Blume–Emery–Griffiths model on the stuffed honeycomb lattice, with J₁, J₁′, K₁ and D

The infinite stuffed honeycomb lattice consists of the integer points (x, y), of type A where x − y is divisible by 3 and B elsewhere, with metric R² = x² + xy + y². Each site has a spin S = 0 or ±1, and H = Σ J SᵢSⱼ + Σ K Sᵢ²Sⱼ² + Σ D Sᵢ², counting each pair once, with couplings labelled by symmetry class.

class | R² | example | pairs per site
1 | 1 | (0,0) to (1,0), A–B | 2
1′ | 1 | (1,0) to (0,1), B–B | 1

Bound the ground-state energy per site, E₀, for (J₁, J₁′, K₁, D) = (8, 9, −6, 17), (10, 6, 3, 5), (2, 1, 2, 4) and (−3, −2, −2, 1).

With spatial averages Q = ⟨S²⟩, C = ⟨SᵢSⱼ⟩ and X = ⟨Sᵢ²Sⱼ²⟩, the energy per site is E = 2J₁C₁ + J₁′C₁′ + 2K₁X₁ + (1/3)DQ_A + (2/3)DQ_B. An inequality that holds in every state of a small cluster can be averaged over all the cluster's symmetry images. That makes it a linear constraint on these moments in any configuration, periodic or not. Below, a, b, c, … are the values on a cluster's sites, in order, and brackets give the classes of their pairs. Each step adds a constraint that the last optimum violates, and minimizes E again. The steps were picked from a wider search, with the final certificate known.

For (8, 9, −6, 17), E = (17/3)Q_A + (34/3)Q_B + 16C₁ + 9C₁′ − 12X₁. Term by term, E ≥ −37 at the moments (Q_A, Q_B, C₁, C₁′, X₁) = (0, 0, −1, −1, 1).
On the pair a (0,0), b (1,0) [types AB; in class 1], b² − a²b² ≥ 0 in all 3² states, so L₁ = Q_B − X₁ ≥ 0. It was −1 at the last optimum; now linear programming gives E ≥ −77/3 at (0, 1, −1, −1, 1).
On the sites of L₁, a² − a²b² ≥ 0 in all 3² states, so L₂ = Q_A − X₁ ≥ 0. It was −1; now E ≥ −25 at (0, 0, −1, −1, 0).
On the sites of L₁, ab + a²b² ≥ 0 in all 3² states, so L₃ = C₁ + X₁ ≥ 0. It was −1; now E ≥ −20 at (1, 1, −1, −1, 1).
On the equilateral triangle a (0,0), b (1,0), c (0,1) [types ABB; ab, ac in class 1; bc in 1′], 2a² + b² + c² + 2ab + 2ac + 2bc − a²b² − a²c² ≥ 0 in all 3³ states, so L₄ = Q_A + Q_B + 2C₁ + C₁′ − X₁ ≥ 0. It was −2; now E ≥ −4 at (1, 1, 0, −1, 1).
The certificate is E + 4 = (10/3)L₁ + 8L₄ + (7/3)(1 − Q_A) + (1 + C₁′) + (2/3)(1 − X₁), in which no term is negative. From above, a search of periodic cells suggests S = +1 where x − y ≡ 2 mod 3; otherwise S = −1 (3-site cell). Per cell SᵢSⱼ sums to 0 over 6 and −3 over 3 pairs, which matches the optimum, so E₀ = −4.
Relative to the ordering energy (a uniformly random configuration’s energy minus this one’s), 6 + 4 = 10, the gap went 330%, 217%, 210%, 160%, 0, and dropping one constraint reopens it to 33% (L₁) or 160% (L₄). For general couplings the multipliers are (2D − 3J₁)/3 on L₁, J₁ on L₄, (3J₁ − D)/3 on (1 − Q_A), J₁′ − J₁ on (1 + C₁′) and (−6K₁ − 2D)/3 on (1 − X₁). Varying D alone, the proof holds for 12 ≤ D ≤ 18.

For (10, 6, 3, 5), E = (5/3)Q_A + (10/3)Q_B + 20C₁ + 6C₁′ + 6X₁. With L₁ to L₄, E ≥ −17/3 at (1, 1, −1/3, −1, 1/3).
On the sites of L₁, −a² − b² + a²b² ≥ −1 in all 3² states, so L₅ = 1 − Q_A − Q_B + X₁ ≥ 0. It was −2/3; now E ≥ −13/3 at (1, 0, 0, −1, 0).
On the sites of L₄, b² + c² + ab + ac + 2bc ≥ 0 in all 3³ states, so L₆ = Q_B + C₁ + C₁′ ≥ 0. It was −1; now E ≥ −11/3 at (1, 1/2, −1/2, 0, 1/2).
The certificate is E + 11/3 = (26/3)L₃ + (16/3)L₄ + (8/3)L₅ + (2/3)L₆ + (1 − Q_A). Take S = −1 where x − y ≡ 1 mod 3; S = +1 for 0; otherwise S = 0 (3-site cell). Per cell SᵢSⱼ sums to −3 over 6 and 0 over 3 pairs, which matches the optimum, so E₀ = −11/3.
Relative to the ordering energy, 6 + 11/3 = 29/3, the gap went 21%, 6.9%, 0, and dropping one constraint reopens it to 90% (L₃), 55% (L₄), 14% (L₅) or 6.9% (L₆). As Q_B = 1/2 + (1/2)L₃ − (1/2)L₄ − L₅ + (1/2)L₆ + (1/2)(1 − Q_A), any configuration within ε of E₀ has 1/2 − (3/8)ε ≤ Q_B ≤ 1/2 + (3/4)ε.

For (2, 1, 2, 4), E = (4/3)Q_A + (8/3)Q_B + 4C₁ + C₁′ + 4X₁. With L₁ to L₆, E ≥ 0 at (0, 0, 0, 0, 0).
The certificate is E = 3L₃ + L₆ + (4/3)Q_A + (5/3)Q_B + X₁. Take S = 0 everywhere. Per cell SᵢSⱼ sums to 0 over 6 and 0 over 3 pairs, which matches the optimum, so E₀ = 0.
Relative to the ordering energy, 40/9, dropping one constraint reopens the gap to 38% (L₃). Dropping just L₆ costs nothing. For general couplings the multipliers are 2J₁ − J₁′ on L₃, J₁′ on L₆, D/3 on Q_A, (2D − 3J₁′)/3 on Q_B and J₁′ + 2K₁ − 2J₁ on X₁. Varying K₁ alone, the proof holds for K₁ ≥ 3/2.

For (−3, −2, −2, 1), E = (1/3)Q_A + (2/3)Q_B − 6C₁ − 2C₁′ − 4X₁. With L₁ to L₆, E ≥ −11 at (1, 1, 1, 1, 1).
The certificate is E + 11 = (2/3)L₁ + (1/3)L₂ + 6(1 − C₁) + 2(1 − C₁′) + 3(1 − X₁). Take S = +1 everywhere. Per cell SᵢSⱼ sums to 6 over 6 and 3 over 3 pairs, which matches the optimum, so E₀ = −11.
Relative to the ordering energy, −10/9 + 11 = 89/9, dropping one constraint reopens the gap to 6.7% (L₁) or 3.4% (L₂). As Q_A = 1 + L₂ − (1 − X₁), and Q_A ≤ 1 always, any configuration within ε of E₀ has 1 − (1/3)ε ≤ Q_A ≤ 1.

The searches whose results were kept took 0.1 s.